Energy bounds for the spin-½ transverse-field Ising chain with nickel-mean bonds

An infinite chain has spins Sₙ of length ½ (ħ = 1). A bond of type A adds −SˣₙSˣₙ₊₁ to H, and one of type B adds −0.25 SˣₙSˣₙ₊₁. Each site adds −0.75 Sᶻₙ. The letters are those of the infinite word that A → ABBB, B → A generates. Bound the ground-state energy per site, e.

Bounds are rounded outwards (lower ones down, upper ones up). Gaps come from the printed bounds.

The word begins ABBBAAAABBBABBBABBBABBBA. The letter counts transform by [[1, 1], [3, 0]], with leading eigenvalue (1 + √13)/2, so A and B have frequencies (−1 + √13)/6 and (7 − √13)/6. Counting longer words in the substituted ones gives theirs likewise. Share each term equally among the windows of three spins that hold it. H is the sum of the windows' operators, so e is at least the mean of their lowest levels.

bonds | frequency | operator | lowest level
AA | (−5 + 2√13)/9 | −0.5 Sˣ₁Sˣ₂ − 0.5 Sˣ₂Sˣ₃ − 0.25 Sᶻ₁ − 0.25 Sᶻ₂ − 0.25 Sᶻ₃ | −0.4367
AB | (7 − √13)/18 | −0.5 Sˣ₁Sˣ₂ − 0.125 Sˣ₂Sˣ₃ − 0.25 Sᶻ₁ − 0.25 Sᶻ₂ − 0.25 Sᶻ₃ | −0.4067
BA | (7 − √13)/18 | −0.125 Sˣ₁Sˣ₂ − 0.5 Sˣ₂Sˣ₃ − 0.25 Sᶻ₁ − 0.25 Sᶻ₂ − 0.25 Sᶻ₃ | −0.4067
BB | (7 − √13)/9 | −0.125 Sˣ₁Sˣ₂ − 0.125 Sˣ₂Sˣ₃ − 0.25 Sᶻ₁ − 0.25 Sᶻ₂ − 0.25 Sᶻ₃ | −0.3789

So e ≥ −0.4036.

From above, cut the chain into blocks in symmetrized ground states, so that cut bonds average to zero. For example, open blocks have ground energies −0.791 for A, −0.753 for B, −1.626 for AAA, −1.586 for AAB, −1.546 for ABB, −1.546 for BAB and −1.508 for BBB. Optimized cuts give e ≤ −0.3865 for blocks of up to 2 spins, −0.3906 for 4, −0.39414 for 6, −0.39428 for 8, −0.39437 for 10, −0.39441 for 12 and −0.39448 for 14. With up to six, the main blocks are AAAAB (30% of the spins), BAB (22%) and BAAAA (19%). After 8 substitutions A and B become blocks of 1159 and 508 spins that tile the chain with the frequencies of A and B. On them, matrix-product states of bond dimension 16 have energies of at most −457.594 and −200.353, so the mean energy over the mean length gives e ≤ −0.394664.

In the optimized lower bounds below, each window may pass to the next any operator on their common spins, which can beat the shares printed above. A gap is the distance to −0.394664, as a fraction of |e| ≈ 0.394664.

spins | words | equal shares | gap | optimized | gap | time
3 | 4 | −0.4036 | 2.3% | −0.3981 | 0.87% | 0.1 s
4 | 7 | −0.4009 | 1.6% | −0.39561 | 0.24% | 0.3 s
5 | 9 | −0.3994 | 1.2% | −0.39490 | 0.060% | 0.6 s
6 | 10 | −0.3985 | 0.97% | −0.394704 | 0.010% | 4 s

Hence −0.394704 ≤ e ≤ −0.394664. The lower bound comes from the optimized windows of six spins in this table, by a separate certificate that is not printed.